Solvable potentials from below for a quadratic-plus-octic potential on the line

(a) A particle on the line has H = −d²/dx² + V with V = 4x⁸ + x²/2 (ħ²/2m = 1). E₀ < E₁ < … are its levels among odd states. Bound the first levels from below, each by its own solvable potential, and enclose the spacing E₁ − E₀.
(b) As in (a), with V = 4x⁸ + 4x².

Bounds are rounded outwards (lower ones down, upper ones up). Percentages and bounds on E₁ − E₀ come from the rounded numbers as printed.

(a) Writing ψ = xf(|x|) makes f a radial function in 3 dimensions, with ∇²f = f″ + 2f′/x and weight x². Below, x stands for |x|.

By the min–max principle, V ≥ V₀ + C everywhere puts each level at least C above the matching level of V₀. The best V₀ can differ for each n.

Level n = 0. The harmonic potential V₀ = 4x² has levels eₙ = 2(4n + 3). Since
  V − V₀ + 8/5 = 4x⁸ − 7x²/2 + 8/5 = 4(x⁴ − 3/8)² + 3(x² − 7/12)² + 1/60 ≥ 0
min–max gives E₀ ≥ 6 − 8/5 = 22/5.

Level n = 1. The harmonic potential V₀ = 16x² has levels eₙ = 4(4n + 3). Since
  V − V₀ + 47/4 = 4x⁸ − 31x²/2 + 47/4 = (x² − 1)²(4x⁴ + 8x² + 47/4) + x⁴/4 ≥ 0
min–max gives E₁ ≥ 28 − 47/4 = 65/4.

Level n = 2. The harmonic potential V₀ = 25x² has levels eₙ = 5(4n + 3). Since
  V − V₀ + 339/16 = 4x⁸ − 49x²/2 + 339/16 = 4(x⁴ − 4/3)² + (32/3)(x² − 147/128)² + 37/4608 ≥ 0
min–max gives E₂ ≥ 55 − 339/16 = 541/16.

Upper bounds. The eigenvalues of H on any two-dimensional subspace, its Ritz values, lie above E₀ and E₁ in turn. Take φ = e^(−5x²/2) and the orthogonal χ = (x² − 3/10)φ. Matrix elements are taken as (g, Hh) = ∫(g′h′ + Vgh). Averaging over the normalized φ², ⟨xⁿ⁺²⟩/⟨xⁿ⟩ = (n + 3)/10, so ⟨x²⟩ = 3/10, ⟨x⁴⟩ = 3/20, ⟨x⁶⟩ = 21/200, ⟨x⁸⟩ = 189/2000, ⟨x¹⁰⟩ = 2079/20000 and ⟨x¹²⟩ = 27027/200000. Then
  (φ, Hφ) = ⟨4x⁸ + 51x²/2⟩ = 189/500 + 153/20 = 2007/250
  (φ, Hχ) = ⟨4x¹⁰ − 6x⁸/5 + 51x⁴/2 − 353x²/20⟩ = 2079/5000 − 567/5000 + 153/40 − 1059/200 = −2919/2500
  (χ, Hχ) = ⟨4x¹² − 12x¹⁰/5 + 9x⁸/25 + 51x⁶/2 − 353x⁴/10 + 2459x²/200⟩ = 27027/50000 − 6237/25000 + 1701/50000 + 1071/400 − 1059/200 + 7377/2000 = 17451/12500
  ‖χ‖² = ⟨x⁴ − 3x²/5 + 9/100⟩ = 3/20 − 9/50 + 9/100 = 3/50
The Ritz values solve (E − 2007/250)(E − 5817/250) = 2840187/125000, so E₀ ≤ 1956/125 − √((381/50)² + 2840187/125000) < 6.7 and E₁ ≤ 1956/125 + √((381/50)² + 2840187/125000) < 24.7.

So 4.4 ≤ E₀ ≤ 6.7 and 16.2 ≤ E₁ ≤ 24.7, which gives 9.5 ≤ E₁ − E₀ ≤ 20.3. Numerically (not certified) the levels are 6.51, 23.21 and 47.22, so the lower bounds 4.4, 16.2 and 33.8 miss by 13%, 42% and 80% of the first spacing.

(b) Level n = 0. The harmonic potential V₀ = 9x² has levels eₙ = 3(4n + 3). Since
  V − V₀ + 51/20 = 4x⁸ − 5x² + 51/20 = 4(x⁴ − 9/20)² + (18/5)(x² − 25/36)² + 7/1800 ≥ 0
min–max gives E₀ ≥ 9 − 51/20 = 129/20.

Level n = 1. The harmonic potential V₀ = 16x² has levels eₙ = 4(4n + 3). Since
  V − V₀ + 25/3 = 4x⁸ − 12x² + 25/3 = x²(x² − 1)²(4x² + 8) + 12(x² − 5/6)² ≥ 0
min–max gives E₁ ≥ 28 − 25/3 = 59/3.

Level n = 2. The harmonic potential V₀ = 25x² has levels eₙ = 5(4n + 3). Since
  V − V₀ + 69/4 = 4x⁸ − 21x² + 69/4 = 4(x⁴ − 6/5)² + (48/5)(x² − 35/32)² + 9/1600 ≥ 0
min–max gives E₂ ≥ 55 − 69/4 = 151/4.

Upper bounds. Take φ = e^(−5x²/2) and the orthogonal χ = (x² − 3/10)φ. Averaging over the normalized φ², ⟨xⁿ⁺²⟩/⟨xⁿ⟩ = (n + 3)/10, so ⟨x²⟩ = 3/10, ⟨x⁴⟩ = 3/20, ⟨x⁶⟩ = 21/200, ⟨x⁸⟩ = 189/2000, ⟨x¹⁰⟩ = 2079/20000 and ⟨x¹²⟩ = 27027/200000. Then
  (φ, Hφ) = ⟨4x⁸ + 29x²⟩ = 189/500 + 87/10 = 4539/500
  (φ, Hχ) = ⟨4x¹⁰ − 6x⁸/5 + 29x⁴ − 187x²/10⟩ = 2079/5000 − 567/5000 + 87/20 − 561/100 = −1197/1250
  (χ, Hχ) = ⟨4x¹² − 12x¹⁰/5 + 9x⁸/25 + 29x⁶ − 187x⁴/5 + 1261x²/100⟩ = 27027/50000 − 6237/25000 + 1701/50000 + 609/200 − 561/100 + 3783/1000 = 38577/25000
  ‖χ‖² = ⟨x⁴ − 3x²/5 + 9/100⟩ = 3/20 − 9/50 + 9/100 = 3/50
The Ritz values solve (E − 4539/500)(E − 12859/500) = 477603/31250, so E₀ ≤ 8699/500 − √((208/25)² + 477603/31250) < 8.3 and E₁ ≤ 8699/500 + √((208/25)² + 477603/31250) < 26.6.

So 6.4 ≤ E₀ ≤ 8.3 and 19.6 ≤ E₁ ≤ 26.6, which gives 11.3 ≤ E₁ − E₀ ≤ 20.2. Numerically (not certified) the levels are 8.08, 25.45 and 49.90, so the lower bounds 6.4, 19.6 and 37.7 miss by 9.7%, 34% and 70% of the first spacing.